Contact forces on a line: energy bounds for AAB, AAC and AABC with masses 3 : 1 : 1

Particles on a continuous line, at zero total momentum, have H = Σpᵢ²/2mᵢ − Σgᵢⱼ δ(xᵢ − xⱼ), with ħ = 1, masses m_A = 3, m_B = 1 and m_C = 1, and couplings g_AA = 2, g_AB = 3, g_AC = 4 and g_BC = 1. Like particles are bosons. Bound the bottom E of the spectrum of AAB, AAC and AABC, and test its stability.

Bounds given as decimals are rounded outwards (lower ones down, upper ones up), and decimal values of ε down. Percentages come from the printed numbers.

Pairs. If the kinetic energy is shared out as Σaᵢⱼpᵢⱼ², with pᵢⱼ conjugate to xᵢ − xⱼ, each attractive pair contributes at least −g²/4a. With μ the reduced mass, the naive a = 1/[2μ(N − 1)], for N particles, drops the pairs' overall motion, and Hall and Post's a = (mᵢ + mⱼ)/(2μΣm) does not. Their optimized version also mixes spectators' momenta into each pᵢⱼ (particles are numbered alphabetically). Percentages are gaps to the best upper bound, relative to its size.
For AAB, the attractive pairs AA and AB get a = (1/6, 1/3) and E ≥ −6 + 2 × (−27/4) = −39/2 (48%), or a = (2/7, 8/21) and E ≥ −7/2 + 2 × (−189/32) = −245/16 (16%). With p₁₂ = (p₁ − p₂)/2 and p₁₃ = (p₁ − p₃)/2 + (1/6)p₂, the shares can be a = (0.2400, 0.4200), rounded down, and E ≥ −14.89 (13%).
For AAC, the attractive pairs AA and AC get a = (1/6, 1/3) and E ≥ −6 + 2 × (−12) = −30 (48%), or a = (2/7, 8/21) and E ≥ −7/2 + 2 × (−21/2) = −49/2 (21%). With p₁₂ = (p₁ − p₂)/2 and p₁₃ = (p₁ − p₃)/2 + (1/9)p₂, the shares can be a = (0.1973, 0.4494), rounded down, and E ≥ −22.87 (13%).
For AABC, the attractive pairs AA, AB, AC and BC get a = (1/9, 2/9, 2/9, 1/3) and E ≥ −9 + 2 × (−81/8) + 2 × (−18) − 3/4 = −66 (94%), or a = (1/4, 1/3, 1/3, 1/4) and E ≥ −4 + 2 × (−27/4) + 2 × (−12) − 1 = −85/2 (25%). With p₁₂ = (p₁ − p₂)/2, p₁₃ = (p₁ − p₃)/2 + (19/84)p₂ + (2/7)p₄, p₁₄ = (p₁ − p₄)/2 + (9/64)p₂ + (7/32)p₃ and p₃₄ = (p₃ − p₄)/2 − (5/56)(p₁ + p₂), the shares can be a = (0.17347, 0.35418, 0.41328, 0.13568), rounded down, and E ≥ −39.67 (17%).

Orderings. Cut space into the orderings of the particles, and split each contact's g into shares y and y′ for the two orderings that meet there. In one ordering, give the particles numbers u that step up by y from left to right. Completing the squares |∂ᵢΨ + 2mᵢuᵢΨ|², with Σmu shifted to 0, absorbs those shares and leaves the energy ε = −2[Σmu² − (Σmu)²/Σm], so E ≥ min ε. One choice is y = g/2. Another is Barta's, 2mᵢuᵢ = −∂ᵢ ln ψ for ψ = exp(−Σκᵢⱼ|xᵢ − xⱼ|) with κ = μg, and then ε is ψ's local energy. Mirror images are counted together.
For AAB, κ = 3 (AA) and 9/4 (AB).
ordering | ε for y = g/2 | 2mu from ψ | its ε
AAB | −69/7 | −21/4, 3/4, 9/2 | −237/16
ABA | −27 | −21/4, 0, 21/4 | −147/16
Halving is limited by ABA, where u = (0, 3/2, 3) and E ≥ −2[117/4 − (21/2)²/7] = −27 (105%). Barta's choice is limited by AAB, and gives E ≥ −237/16 (12%).
For AAC, κ = 3 (AA) and 3 (AC).
ordering | ε for y = g/2 | 2mu from ψ | its ε
AAC | −96/7 | −6, 0, 6 | −24
ACA | −48 | −6, 0, 6 | −12
Halving is limited by ACA, where u = (0, 2, 4) and E ≥ −2[52 − 14²/7] = −48 (137%). Barta's choice is limited by AAC, and gives E ≥ −24 (19%).
For AABC, κ = 3 (AA), 9/4 (AB), 3 (AC) and 1/2 (BC).
ordering | ε for y = g/2 | 2mu from ψ | its ε
AABC | −295/16 | −33/4, −9/4, 4, 13/2 | −661/16
AACB | −415/16 | −33/4, −9/4, 11/2, 5 | −637/16
ABAC | −775/16 | −33/4, −1/2, 9/4, 13/2 | −535/16
ABCA | −775/16 | −33/4, −1/2, 1/2, 33/4 | −367/16
ACAB | −1111/16 | −33/4, −1/2, 15/4, 5 | −421/16
BAAC | −375/16 | −5, −15/4, 9/4, 13/2 | −589/16
Halving is limited by ACAB, where u = (0, 2, 4, 11/2) and E ≥ −2[329/4 − (39/2)²/8] = −1111/16 (105%). Barta's choice is limited by AABC, and gives E ≥ −661/16 (22%).

Best shares. Maximizing min ε, with y + y′ ≥ g at each contact, is a convex problem, whose solution is rounded here. The last column compares its multipliers with the orderings' probabilities in the best one-term trial state, each rounded so that they add up to 1. For AAB:
ordering | y | ε | probability
AAB | 1, 1.95 | −13.29 | 0.750 / 0.719
ABA | 1.05, 1.05 | −13.23 | 0.250 / 0.281
So E ≥ −13.29, and with six decimals in y, E ≥ −13.276 (0.58%, 0.05 s).
For AAC:
ordering | y | ε | probability
AAC | 1, 2.69 | −20.45 | 0.741 / 0.699
ACA | 1.31, 1.31 | −20.60 | 0.259 / 0.301
So E ≥ −20.60, and with six decimals in y, E ≥ −20.49 (1.2%, <0.01 s).
For AABC:
ordering | y | ε | probability
AABC | 1, 2.1, 1.11 | −34.10 | 0.147 / 0.135
AACB | 1, 2.78, −0.11 | −34.22 | 0.183 / 0.170
ABAC | 1.17, 0.9, 2.47 | −34.15 | 0.146 / 0.146
ABCA | 1.33, 0.5, 1.53 | −34.15 | 0.087 / 0.104
ACAB | 1.3, 1.22, 1.67 | −34.02 | 0.169 / 0.185
BAAC | 1.83, 1, 2.7 | −34.15 | 0.268 / 0.260
So E ≥ −34.22, and with six decimals in y, E ≥ −34.14 (0.59%, 0.03 s).

Upper bounds. The state exp(−Σ c × gap between neighbours) is continuous if each rate c depends only on the two groups that the gap separates, and an ordering then has weight Π1/c, as does its mirror image.
For AAB, ψ has c = 21/4 (A|AB) and 9/2 (B|AA), and the weighted mean of its ε gives E ≤ −105/8. Rates (5.5, 4.3) give −13.179, and a sum of six such terms gives −13.200 (0.2 s).
For AAC, ψ has c = 6 (A|AC) and 6 (C|AA), and the weighted mean of its ε gives E ≤ −20. Rates (6.5, 5.6) give −20.18, and a sum of six such terms gives −20.24 (0.2 s).
For AABC, ψ has c = 33/4 (A|ABC), 5 (B|AAC), 13/2 (C|AAB), 21/2 (AA|BC) and 35/4 (AB|AC), and the weighted mean of its ε gives E ≤ −33.66. Rates (8.7, 4.9, 6.2, 10, 9.2) give −33.86, and a sum of six such terms gives −33.94 (1.7 s).

Result. The same method bounds the fragments, whose energies are the break-up thresholds. For AAB, −13.276 ≤ E ≤ −13.200. The thresholds obey E(AB) ≥ −27/8 and E(AA) ≥ −3, so AAB is stable by at least 9.8. For AAC, −20.49 ≤ E ≤ −20.24. The thresholds obey E(AC) ≥ −6 and E(AA) ≥ −3, so AAC is stable by at least 14. For AABC, −34.14 ≤ E ≤ −33.94. The thresholds obey E(AAC) ≥ −20.49, E(AAB) ≥ −13.28, E(ABC) ≥ −11.02 and E(AC) + E(AB) ≥ −9.38, and the rest are no lower than the last, so AABC is stable by at least 13.